CH⁶⁺ at a bond length of 1, lowest δ state: finding a lower bound with a short, complete proof

An electron moves around two fixed nuclei on the z axis: A, of charge 6, at z = −0.5, and B, of charge 1, at z = 0.5. Its distances are a from A and b from B. E is the lowest level with angular momentum 2 about the z axis. In atomic units, without the constant Coulomb energy between A and B,
  H = −∇²/2 + V, with V = −6/a − 1/b.
A large variational calculation gives a computed E, which guides the searches but is not used in the proofs. The task is to prove a lower bound without a basis set, and to find an upper bound.

The configurations are |a − b| ≤ 1 ≤ a + b. Let c = (a² + b² − 1)/(2ab), the cosine of the angle between the directions to A and B. The lowest state is unique and has no nodes beyond those that its symmetry forces, so it is χ times a function of a and b, where χ = (x + iy)². As ∇²χ = 0, ∇²(χf) = χΔf, where Δf = ∇²f + 2∇χ·∇f/χ. Then
  |∇a|² = 1, |∇b|² = 1, ∇a·∇b = c, Δa = 6/a, Δb = 6/b.

The local energy of φ = χ exp(−S) is
  W = Hφ/φ = V + ΔS/2 − |∇S|²/2.
For any state ψ of this form, integration by parts gives ⟨ψ|H − W|ψ⟩ = ∫|∇ψ − ψ∇φ/φ|²/2 ≥ 0, so E ≥ inf W (Barta's inequality). Here S must be finite inside the region. It may have cusps, but no kink across a surface, which would add a delta function to W. To be checked by hand, the proof must be short, so allow at most 30 terms in the numerator of W minus a constant, as one fraction in a and b. Limits are for ε → 0⁺. Proved bounds are rounded outwards, the window comes from the printed bounds, and its percentage is rounded up.

A beam search adds simple terms to S one at a time, within that limit, with constants sized from the variational calculation. At each step it keeps up to three forms of S, judged by their gap to the computed E and the length of the numerator, and in all it tries about 70. The steps below retrace the start of the winning form, and show in hindsight that all but the last fall short of the final bound. Each new term is compared with others that are picked afterwards, from those that do clearly worse, or from the best few of those that are too long for the search.

Start with S = αa + βb, for which
  W = 3(α − 2)/a + (3β − 1)/b − α²/2 − β²/2 − αβc.
A search over simple configurations finds a few that bound inf W from above.
  At a = 2, b = 1 (on the axis, on the side of B), W is W₁ = −α²/2 − αβ − β²/2 + 3α/2 + 3β − 4.
  At a = 1, b = 2 (on the axis, on the side of A), W is W₂ = −α²/2 − αβ − β²/2 + 3α + 3β/2 − 13/2.
So inf W ≤ W₁/2 + W₂/2 = −α²/2 − αβ − β²/2 + 9α/4 + 9β/4 − 21/4 = −87/32 − (4α + 4β − 9)²/32. Whatever the coefficients, that is at most −2.71.

Some candidates for a term γf, with all the coefficients optimized (computed):
  f | terms in the numerator | best γ | inf W
  (a − b)⁶ | 56 | −0.041 | −2.636
  ln(4 − a + b) | 15 | 1.3 | −2.596
  (a − b)⁵ | 48 | no gain (meaning under about 1% of what is left to gain)
  ab/(a + b) | 20 | 0.56 | −2.617
  ln(0.3 + (a − b)²) | 28 | −0.038 | −2.630
The winning form has f = ln(4 − a + b), for which Δf = −6/(a(4 − a + b)) + 6/(b(4 − a + b)) + 2(c − 1)/(4 − a + b)², so that S = αa + βb + γ ln(4 − a + b).
The winning form has one more term, ln(2 + a + b), which raises inf W to about −2.5876 (computed). But no short proof is found beyond this step, so stop here.
This step's optimum has α ≈ 2.30, β ≈ −0.0620 and γ ≈ 1.32. To leave room to round the coefficients, aim for E ≥ −2.597. No short proof of that is found, so settle for E ≥ −2.6. The best bound proved along the way is E ≥ −2.597, with S = 23a/10 − 3b/50 + 33 ln(4 − a + b)/25, but its proof is not short enough to check by hand.

Round the coefficients to fractions one at a time, optimizing the rest again. Repeat with larger denominators, and keep the shortest proof found. With S = 23a/10 − 3b/50 + 33 ln(4 − a + b)/25,
  ∂S/∂a = 23/10 − 33/(25(4 − a + b)) = (394 − 115a + 115b)/(50(4 − a + b))
  ∂S/∂b = 33/(25(4 − a + b)) − 3/50 = 3(18 + a − b)/(50(4 − a + b))
  ΔS = 69/(5a) − 9/(25b) − 198/(25a(4 − a + b)) + 198/(25b(4 − a + b)) + 66(c − 1)/(25(4 − a + b)²)
Multiply W + 2.6 by D = 5000ab(4 − a + b)², which is positive, one part at a time:
  D(V + 2.6) = −80000a − 480000b + 40000a² + 408000ab − 240000b² − 5000a³ − 124000a²b + 159000ab² − 30000b³ + 13000a³b − 26000a²b² + 13000ab³
  DΔS/2 = −3300 + 64800a + 472800b − 9300a² − 250200ab + 259500b² − 900a³ + 36300a²b − 69900ab² + 34500b³
  D|∇S|²/2 = ab(394 − 115a + 115b)² + 3(18 + a − b)(394 − 115a + 115b)(−1 + a² + b²) + 9ab(18 + a − b)²
    = −21276 + 5028a − 5028b + 21621a² + 157462ab + 21621b² − 5028a³ − 85268a²b + 85268ab² + 5028b³ − 345a⁴ + 13924a³b − 27158a²b² + 13924ab³ − 345b⁴
  N = D(W + 2.6) = 17976 − 20228a − 2172b + 9079a² + 338ab − 2121b² − 872a³ − 2432a²b + 3832ab² − 528b³ + 345a⁴ − 924a³b + 1158a²b² − 924ab³ + 345b⁴
Put a = v + w and b = 1 − v + w, with 0 ≤ v ≤ 1 and w ≥ 0. Then
  N = 13500 − 10364v − 23600w + 940v² + 18880vw + 11400w² − 1472v³ − 3776v²w − 9120vw² + 3696v⁴ + 1824v²w²
Rounding each coefficient down gives N ≥ 10Q, where
  Q = 1350 − 1040v − 2360w + 94v² + 1880vw + 1140w² − 148v³ − 378v²w − 912vw² + 369v⁴ + 182v²w²
    Its terms come closest to cancelling near v = 0.68, w = 1.1, so try simple squares, including some that are small there, and choose among them by linear programming:
    = 600(1 − v)(1 − w)² + 160(1 − v)²(1 − w)² + 41(7 − 6w)²/4 + 56(1 − 2v²)² + (1 − 2v)²(59 + 74v²)/2 + (1 − v)(2 + 18w + 3v² + 58vw + 3v³) + 1/4 + 3w + 11w² + 8vw² + 22v²w²
In the final forms, every term is a product of squares and of factors that are nonnegative in the allowed ranges, so W ≥ −2.6 everywhere, and E ≥ −2.6.

For an upper bound, try ψ = χP exp(−S), with S = α(a + b) and P a polynomial. With the parameters optimized (computed), a constant polynomial gives −2.4390. Add up to three more terms, one at a time, for as long as each closes at least 5% of the gap to the computed E and leaves the working short.
For the first of them, 13 candidates are tried. The best, and a few of those that do clearly worse, would give:
  b³: −2.5648
  a: −2.4829
  (a − b)²: −2.4397
  b²: −2.5496
  a²: −2.4577
Keep b³.
The other 12 are tried for the next term, and are listed in the same way:
  b²: −2.5655
  a³: −2.5687
  b⁴: −2.5663
  a: −2.5677
Keep a³.
The other 11 are tried for the next term, and are listed in the same way:
  (a − b)²: −2.5692
  b: −2.5748
  b⁴: −2.5687
Keep b.

Take S = 5(a + b)/3 and P = 5 + 5b³ − a³ + 6b. By the variational principle E ≤ ⟨WP² + |∇P|²/2⟩/⟨P²⟩, where ⟨X⟩ is the mean of X with weight |χ|² exp(−2S). Here
  W = V + ΔS/2 − |∇S|²/2 = −1/a + 4/b − 25(1 + c)/9
  P² = 25 + 60b + 36b² − 10a³ + 50b³ − 12a³b + 60b⁴ + a⁶ − 10a³b³ + 25b⁶
  |∇P|²/2 = 18 + 90b² − 18a²c + 9a⁴/2 + 225b⁴/2 − 45a²b²c
Put a = 0.5(λ + μ) and b = 0.5(λ − μ). The volume element times |χ|² is proportional to (1 − μ²)²(λ² − 1)²(λ² − μ²), with μ from −1 to 1 and λ from 1 to ∞. Every integrand is then a polynomial times exp(−kλ), and the integrals Aₙ of λⁿ exp(−kλ) obey Aₙ = A₀ + nAₙ₋₁/k.
With the exact means, ⟨P²⟩ ≈ 742.759 and ⟨WP² + |∇P|²/2⟩ ≈ −1912.00, which proves E ≤ −2.5741.

Together, −2.6 ≤ E ≤ −2.5741, a window of 0.0259. The continuum for this symmetry starts at 0, so the state is bound, and the window is at most 1.1% of its binding energy.